Choosing operators to bound an observable: 5 electrons in 4 orbitals of the radical N=N[C]=O with its N1–N2–C angle at 165°

The radical CHN₂O (SMILES N=N[C]=O, with its heavy atoms numbered from the left), with its N1–N2–C angle set to 165°. Bond lengths in Å: N1–N2 1.28. We keep 5 electrons in 4 localized ROHF/6-31G orbitals of the doublet, and freeze the other 24. Filled in the mean field: 1 = σ(N1–N2), 2 = sp(N1). Half filled: 3 = p(N1). Empty: 4 = σ*(N1–N2).

Let a_p and b_p remove an up and a down electron from orbital p, and E_pq = a_p†a_q + b_p†b_q. Then H = Σ h_pq E_pq + ½ Σ (pq|rs) (E_pq E_rs − δ_qr E_ps) is defined by these rounded integrals, with h_pq = h_qp and (pq|rs) = (qp|rs) = (rs|pq). Any others are set to zero. That can drop small repulsion integrals, apart from their mean field, which we add to h. With that and the rounding, this H is only a model of the active space. Energies are in millihartree.
h11 = −3425, h22 = −2902, h33 = −2519, h44 = −2264, h12 = −217, h14 = −289, h24 = −84
(11|11) = 818, (11|22) = 492, (11|33) = 510, (11|44) = 756, (22|22) = 776, (22|33) = 572, (22|44) = 566, (33|33) = 570, (33|44) = 555, (44|44) = 771
(12|12) = 22, (13|13) = 22, (14|14) = 186, (23|23) = 75, (24|24) = 48, (34|34) = 32
(11|12) = 18, (11|14) = −33, (11|24) = 63, (22|12) = 24, (22|14) = 130, (22|24) = −16, (33|12) = 18, (33|14) = 99, (33|24) = 7, (44|12) = 14, (44|14) = 21, (44|24) = 41
(12|14) = 22, (12|24) = 25, (13|23) = 21, (13|34) = 23, (14|24) = −13, (23|34) = 21

E₀ is the lowest energy of this finite-basis H for 5 electrons with total spin 1/2. ⟨H⟩ is linear in the moments γ_pq = ⟨E_pq⟩ and Γ(pq|rs) = ⟨E_pq E_rs⟩ − δ_qr γ_ps, the spin-free one- and two-electron reduced density matrices (RDMs). As H is real, we can take the state to be real, with γ_pq = γ_qp and Γ(pq|rs) = Γ(rs|pq) = Γ(qp|sr). Minimizing ⟨H⟩ over all values of the moments that meet a chosen set of necessary conditions is a semidefinite program, and gives a lower bound (the variational 2-RDM method, or bootstrap).

Our operators are the excitations E_pq, the triplet excitations M_pq = √6 b_p†a_q, the singlet pairs S_pq = b_q a_p + b_p a_q, the triplet pairs T_pq = √6 a_q a_p, the hole pairs S† and T†, and c_p = √2 a_p and c†. The square roots only clear fractions. Averaging a state over all directions of its spin leaves γ and Γ unchanged, so we always do so, for trial states too. Then γ and Γ determine the averages of our operators' products. Normal ordering gives
⟨E_pq†E_rs⟩ = δ_pr γ_qs + Γ(qp|rs)
⟨M_pq†M_rs⟩ = 3δ_pr γ_qs − Γ(qp|rs) − 2Γ(qs|rp)
⟨S_pq†S_rs⟩ = Γ(pr|qs) + Γ(ps|qr)
⟨T_pq†T_rs⟩ = Γ(pr|qs) − Γ(ps|qr)
For holes, add 2δ_pq w_rs + 2δ_rs w_pq − δ_ps w_rq − δ_rq w_ps to each Γ(pq|rs), where w = δ − γ.

The N-representability conditions that we impose are:
- Sum rules, two for the number of electrons and one for the total spin: Σ γ_pp = 5, Σ_r Γ(pq|rr) = 4γ_pq and Σ Γ(pq|qp) = −4.
- Box bounds: 0 ≤ γ_pp ≤ 2, 0 ≤ Γ(pp|qq) ≤ 4, and any other γ is within ±1 and Γ within ±2.
- ⟨A†A⟩ ≥ 0 for each single operator A above.
- The square O†O has ⟨O†O⟩ ≥ 0 for every real combination O of the operators in a chosen basis, so that their moment matrix ⟨A†B⟩ is positive semidefinite. It has a block for each type of operator, and the constant 1 counts as type E. Complete blocks give the P (S, T), Q (S†, T†) and G (E, M) conditions.

This H is small enough to diagonalize, so we do that first. To make a trial state, we take the main kets of the exact lowest state, and optimize and round their amplitudes. This trial state, which we don't normalize, gives an upper bound. In its kets, pq creates the singlet pair a_p†b_q† + a_q†b_p†, pp creates a_p†b_p†, and a lone p creates a_p†.
ψ = 200|11 22 3⟩ − 15|22 44 3⟩ − 5|11 44 3⟩ − 3|11 23 4⟩ − 3|12 44 3⟩ − 3|13 22 4⟩
Its energy is U ≈ −9604.067, and its correlation energy, counted from its first ket, is 16.1. The orbitals hold 1.99, 2.00, 1.00 and 0.01 electrons. By the gap we mean U minus the lower bound, and by a gain or loss a rise or fall of the lower bound. We also solve with complete blocks beforehand, and use that bound and E₀ to judge our progress and decide when to stop.

We want to bound X = γ44 in the lowest state with this number and spin. It is the number of electrons in orbital 4, and is 0.0142 in ψ. That lowest state has ⟨H⟩ ≤ U, so we add that to the conditions, and find the least and the greatest X that they allow. We start from 21 operators, add 10 by a greedy search for the energy's bound, and drop 9 that add little to it. That gives this basis:
Block E: 1, E11, E12, E14, E22, E24, E41, E44
Block M: M11, M12, M14, M24, M33, M41, M44
Block S†: all but S13†, S23† and S34†

We first find the interval that complete blocks allow, so that we can stop if ours gets nearly as narrow. At each step we look for single operators or groups of up to three that would rule out the solution at either end, and shortlist them by cheap estimates that use ψ. We try each candidate by solving for both ends again, and keep the one that narrows the interval most per operator. Those that we show or work through are picked afterwards: the winner, the best for each end and for the energy, and a sample that favours the better ones. We give each with the lowest eigenvalue that its block would have at each end's solution, and with what it would gain for the energy's own lower bound. The ends are rounded outwards, and their rises and falls follow from the rounded ends. Choices are made before rounding, and ties or very near ties are broken arbitrarily. Gains, losses and computed bounds follow from the rounded gaps, so a very small gain or loss shows as zero. Moments, matrix entries, weights and other diagnostics are each rounded from unrounded values, so they can disagree in the last digits, or show as zero when small. Numbers are computed in floating point unless they are called proved. Proved bounds are also rounded outwards, and the proof rounds U up. By the minimizer we mean the optimal moments, taken near their analytic centre if they aren't unique.

Step 1. Now 0.0024 ≤ X ≤ 0.0680, and the gap is 11.76. We try 10 candidates, and show 6.
The solution with the greatest X has Γ(13|32) = −0.27 (0.00 in ψ; coefficient 42 in ⟨H⟩, counting every term with this moment), γ11 = 1.960, γ22 = 1.97, γ33 = 1.00, Γ(11|22) = 3.878, Γ(12|12) = 0.027, Γ(12|21) = −1.93, Γ(12|33) = 0.07 and Γ(33|33) = 0.03. For O = M21 + 0.9 M12 − 0.3 M33,
⟨O†O⟩ = [3γ11 − 2Γ(11|22) − Γ(12|21)] + 0.81[3γ22 − 2Γ(11|22) − Γ(12|21)] + 0.09[3γ33 − 3Γ(33|33)] − 5.4Γ(12|12) + 1.14[Γ(12|33) + 2Γ(13|32)] = 0.05 + 0.07 + 0.26 − 0.15 − 0.54 = −0.31, against 0.28 in ψ.
add | eigenvalue at the least X | at the greatest | rise of the least X | fall of the greatest | gain for the energy
E13, E23 | −0.078 | −0.25 | 0.0006 | 0.0153 | 3.30
E21 | −0.00012 | −0.0088 | 0.0000 | 0.0020 | 0.61
M21 | −0.014 | −0.18 | 0.0004 | 0.0159 | 3.65
M22 | −0.0020 | −0.10 | 0.0001 | 0.0082 | 1.32
M42 | −0.0028 | −0.068 | 0.0002 | 0.0072 | 1.74
S33, S44 | −0.050 | −0.44 | 0.0001 | 0.0080 | 1.24
We keep M21, which moves an electron from σ(N1–N2) to sp(N1) and flips its spin.

Step 2. Now 0.0028 ≤ X ≤ 0.0521, and the gap is 8.11. We try 10 candidates, and show 8.
The solution with the greatest X has Γ(22|44) = 0.07 (0.02 in ψ) and Γ(24|24) = −0.15 (−0.05 in ψ; coefficient 48 in ⟨H⟩). For A = M24, B = M33 and C = M42,
⟨A†A⟩ = 3γ44 − 2Γ(22|44) − Γ(24|42) = 0.038
⟨A†B⟩ = −2Γ(23|34) − Γ(24|33) = 0.260, ⟨B†B⟩ = 3γ33 − 3Γ(33|33) = 2.91
⟨A†C⟩ = −3Γ(24|24) = 0.44, ⟨B†C⟩ = −2Γ(23|34) − Γ(24|33) = 0.26, ⟨C†C⟩ = 3γ22 − 2Γ(22|44) − Γ(24|42) = 5.81
So O = A − 0.1B − 0.07C has ⟨O†O⟩ = −0.014, against 0.036 in ψ.
add | at the least | at the greatest | rise | fall | energy
E13, E23 | −0.026 | −0.045 | 0.0003 | 0.0034 | 0.56
E21 | −0.00026 | −0.0063 | 0.0001 | 0.0005 | 0.12
E32, E34, E43 | −0.0043 | −0.074 | 0.0004 | 0.0049 | 1.15
E42 | −0.0017 | −0.011 | 0.0004 | 0.0046 | 1.15
M42 | −0.0044 | −0.040 | 0.0005 | 0.0049 | 1.17
S33, S44 | −0.056 | −0.41 | 0.0002 | 0.0073 | 1.07
S13†, S23† | −0.029 | −0.044 | 0.0003 | 0.0043 | 0.88
T13†, T23† | −0.029 | −0.065 | 0.0003 | 0.0060 | 1.09
We keep M42, which moves an electron from sp(N1) to σ*(N1–N2) and flips its spin.

Step 3. Now 0.0033 ≤ X ≤ 0.0472, and the gap is 6.94. We try 9 candidates, and show 7.
The solution with the least X has Γ(13|32) = −0.042 (0.00 in ψ; coefficient 42 in ⟨H⟩), γ33 = 1.006, Γ(13|31) = −1.00 and Γ(23|32) = −1.00. For O = E13 + E23,
⟨O†O⟩ = [γ33 + Γ(13|31)] + [γ33 + Γ(23|32)] + 2Γ(13|32) = 0.006 + 0.006 − 0.084 = −0.072, against 0.0072 in ψ.
add | at the least | at the greatest | rise | fall | energy
E13, E23 | −0.038 | −0.043 | 0.0003 | 0.0022 | 0.52
E32, E34, E43 | −0.0035 | −0.071 | 0.0002 | 0.0042 | 0.66
E42 | −0.00077 | −0.0056 | 0.0001 | 0.0023 | 0.40
M22 | −0.00085 | −0.0062 | 0.0001 | 0.0007 | 0.13
S33, S44 | −0.067 | −0.40 | 0.0003 | 0.0066 | 1.22
S13†, S23† | −0.041 | −0.056 | 0.0004 | 0.0041 | 1.02
S13†, S23†, S34† | −0.043 | −0.072 | 0.0016 | 0.0096 | 2.94
We keep S13†, S23† and S34†.

Step 4. Now 0.0049 ≤ X ≤ 0.0376, and the gap is 4.00. We try 7 candidates, and show 4.
The solution with the greatest X has Γ(34|34) = −0.21 (0.00 in ψ; coefficient 32 in ⟨H⟩), Γ(33|33) = 0.02 and Γ(44|44) = 0.03. For O = S33 + S44,
⟨O†O⟩ = 2Γ(33|33) + 2Γ(44|44) + 4Γ(34|34) = 0.04 + 0.06 − 0.84 = −0.74, against 0.027 in ψ.
add | at the least | at the greatest | rise | fall | energy
E21 | −0.0014 | −0.0063 | 0.0000 | 0.0010 | 0.07
E34, E43 | −0.0029 | −0.043 | 0.0000 | 0.0022 | 0.28
E42 | −0.00032 | −0.0044 | 0.0000 | 0.0014 | 0.06
S33, S44 | −0.10 | −0.37 | 0.0008 | 0.0080 | 1.46
We keep S33 and S44.

Step 5. Now 0.0057 ≤ X ≤ 0.0296, and the gap is 2.540. We try 14 candidates, and show 8.
The solution with the greatest X has Γ(24|24) = −0.11 (−0.05 in ψ; coefficient 48 in ⟨H⟩) and Γ(14|24) = 0.057 (0.030 in ψ; coefficient −26 in ⟨H⟩). For A = E24, B = E14, C = E41 and D = E42,
⟨A†A⟩ = γ44 + Γ(24|42) = 0.0078
⟨A†B⟩ = Γ(14|42) = −0.0024, ⟨B†B⟩ = γ44 + Γ(14|41) = 0.0227
⟨A†C⟩ = Γ(14|24) = 0.057, ⟨B†C⟩ = Γ(14|14) = −0.197, ⟨C†C⟩ = γ11 + Γ(14|41) = 1.97
⟨A†D⟩ = Γ(24|24) = −0.107, ⟨B†D⟩ = Γ(14|24) = 0.057, ⟨C†D⟩ = γ12 + Γ(14|42) = 0.01, ⟨D†D⟩ = γ22 + Γ(24|42) = 1.96
So O = A − 0.9B − 0.1C + 0.1D has ⟨O†O⟩ = −0.0089, against 0.0081 in ψ.
add | at the least | at the greatest | rise | fall | energy
E32, E34 | −0.0028 | −0.0095 | 0.0001 | 0.0004 | 0.084
E42 | −0.00047 | −0.0065 | 0.0000 | 0.0016 | 0.062
M22 | −0.0011 | −0.0040 | 0.0001 | 0.0005 | 0.100
S11 | −0.0053 | −0.020 | 0.0001 | 0.0009 | 0.172
S11, S12, S22 | −0.0081 | −0.032 | 0.0004 | 0.0026 | 0.450
S14 | −0.00016 | −0.00020 | 0.0000 | 0.0000 | 0.003
T13†, T23†, T34† | −0.0030 | −0.0090 | 0.0007 | 0.0015 | 0.456
T23†, T34† | −0.0018 | −0.0048 | 0.0004 | 0.0009 | 0.281
We keep E42, which moves an electron from sp(N1) to σ*(N1–N2).

Step 6. Now 0.0057 ≤ X ≤ 0.0280, and the gap is 2.478. We try 12 candidates, and show 7.
The solution with the greatest X has γ11 = 1.9772 (1.988 in ψ), Γ(12|12) = 0.0102 (0.004 in ψ; coefficient 22 in ⟨H⟩), γ22 = 1.988 (1.998 in ψ) and Γ(12|21) = −1.9752. For O = E21 − 0.6 E12,
⟨O†O⟩ = [γ11 + Γ(12|21)] + 0.36[γ22 + Γ(12|21)] − 1.2Γ(12|12) = 0.0020 + 0.0046 − 0.0122 = −0.0056, against 0.0026 in ψ.
add | at the least | at the greatest | rise | fall | energy
E21 | −0.0019 | −0.0078 | 0.0002 | 0.0011 | 0.147
E32, E34 | −0.0028 | −0.0091 | 0.0001 | 0.0004 | 0.095
S14 | −0.00014 | −0.00030 | 0.0000 | 0.0000 | 0.004
S22 | −0.0017 | −0.0039 | 0.0001 | 0.0001 | 0.037
S24 | −0.00015 | −0.000009 | 0.0000 | 0.0000 | 0.001
T13†, T23†, T34† | −0.0030 | −0.011 | 0.0008 | 0.0019 | 0.604
T23†, T34† | −0.0018 | −0.0047 | 0.0005 | 0.0007 | 0.278
We keep E21, which moves an electron from σ(N1–N2) to sp(N1).

Step 7. Now 0.0059 ≤ X ≤ 0.0269, and the gap is 2.331. We try 11 candidates, and show 6.
The solution with the greatest X has Γ(34|34) = −0.018 (0.000 in ψ; coefficient 32 in ⟨H⟩), Γ(14|14) = −0.20 (−0.15 in ψ; coefficient 186 in ⟨H⟩), Γ(11|11) = 1.98, Γ(13|13) = 0.00, Γ(33|33) = 0.012 and Γ(44|44) = 0.027. For O = S44 + 0.9 S33 + 0.1 S11,
⟨O†O⟩ = 2Γ(44|44) + 1.62Γ(33|33) + 0.02Γ(11|11) + 3.6Γ(34|34) + 0.4Γ(14|14) + 0.36Γ(13|13) = 0.054 + 0.019 + 0.040 − 0.065 − 0.080 + 0.000 = −0.032, against 0.0068 in ψ.
add | at the least | at the greatest | rise | fall | energy
E31, E32, E34 | −0.0033 | −0.011 | 0.0002 | 0.0006 | 0.155
S11 | −0.0052 | −0.017 | 0.0001 | 0.0007 | 0.150
S11, S12, S22 | −0.0075 | −0.026 | 0.0003 | 0.0013 | 0.299
S22 | −0.0014 | −0.0032 | 0.0000 | 0.0001 | 0.030
T13†, T23†, T34† | −0.0025 | −0.010 | 0.0007 | 0.0016 | 0.559
T23†, T34† | −0.0017 | −0.0041 | 0.0004 | 0.0005 | 0.257
We keep S11, which takes a singlet pair from σ(N1–N2).

Step 8. Now 0.0060 ≤ X ≤ 0.0262, and the gap is 2.181. We try 10 candidates, and show 5.
The solution with the least X has γ24 = −0.017 (0.015 in ψ; coefficient −168 in ⟨H⟩). For A = T23† and B = T34†,
⟨A†A⟩ = 6 − 3γ22 − 3γ33 + Γ(22|33) − Γ(23|32) = 0
⟨A†B⟩ = 3γ24 + Γ(23|34) − Γ(24|33) = −0.069, ⟨B†B⟩ = 6 − 3γ33 − 3γ44 + Γ(33|44) − Γ(34|43) = 2.99
So O = A + 0.02B has ⟨O†O⟩ = −0.0016, against 0.0037 in ψ.
add | at the least | at the greatest | rise | fall | energy
E31, E32, E34 | −0.0034 | −0.010 | 0.0002 | 0.0006 | 0.150
S14 | −0.00010 | −0.00015 | 0.0000 | 0.0000 | 0.002
S22 | −0.0024 | −0.0062 | 0.0001 | 0.0003 | 0.078
T13†, T23†, T34† | −0.0025 | −0.0094 | 0.0007 | 0.0015 | 0.531
T23†, T34† | −0.0016 | −0.0036 | 0.0004 | 0.0005 | 0.235
We keep T13†, T23† and T34†.

Step 9. Now 0.0067 ≤ X ≤ 0.0247, and the gap is 1.650. We try 9 candidates, and show 8.
The solution with the greatest X has Γ(34|43) = −0.025 (−0.007 in ψ; coefficient 32 in ⟨H⟩). For A = E34 and B = E32,
⟨A†A⟩ = γ44 + Γ(34|43) = 0
⟨A†B⟩ = γ24 + Γ(23|34) = −0.067, ⟨B†B⟩ = γ22 + Γ(23|32) = 1.00
So O = A + 0.07B has ⟨O†O⟩ = −0.0045, against 0.010 in ψ.
add | at the least | at the greatest | rise | fall | energy
E31, E32, E34 | −0.0018 | −0.0068 | 0.0001 | 0.0005 | 0.079
E31, E34 | −0.00084 | −0.0023 | 0.0000 | 0.0002 | 0.032
E32, E34 | −0.00092 | −0.0045 | 0.0000 | 0.0003 | 0.045
M22 | −0.000016 | −0.00040 | 0.0000 | 0.0001 | 0.008
S12 | −0.00020 | −0.0016 | 0.0000 | 0.0001 | 0.010
S14 | −0.000001 | −0.000004 | 0.0000 | 0.0000 | 0.000
S22 | −0.0027 | −0.0049 | 0.0001 | 0.0003 | 0.062
T14†, T24† | −0.00042 | −0.0037 | 0.0000 | 0.0003 | 0.033
We keep S22, which takes a singlet pair from sp(N1).

We have added 14 operators. We stop here, because little is left to gain in this way. A greedy search for the energy's bound, in which we allow larger groups, would have added E42, M21, M42, S11, S12, S22, S33, S44, S13†, S23†, S34†, T13†, T23† and T34† instead.
basis | least X | greatest X | energy's gap
chosen for X | 0.0068 | 0.0244 | 1.588
chosen for the energy | 0.0068 | 0.0249 | 1.641
complete | 0.0070 | 0.0235 | 1.434

For a proof, we bound H + fX from below with our basis, where 1/|f| is about the multiplier of the energy condition at each end. The certificates, rounded to rational numbers and verified in exact arithmetic, prove that in every state with this number and spin:
⟨H⟩ + 530X ≥ −9600.43, so ⟨H⟩ ≤ −9604.06 gives X ≥ 0.0068.
⟨H⟩ − 270X ≥ −9610.66, so ⟨H⟩ ≤ −9604.06 gives X ≤ 0.0245.
So we have proved 0.0068 ≤ X ≤ 0.0245 in the lowest state of this H with this number and spin. The exact state from our earlier diagonalization has X ≈ 0.0136.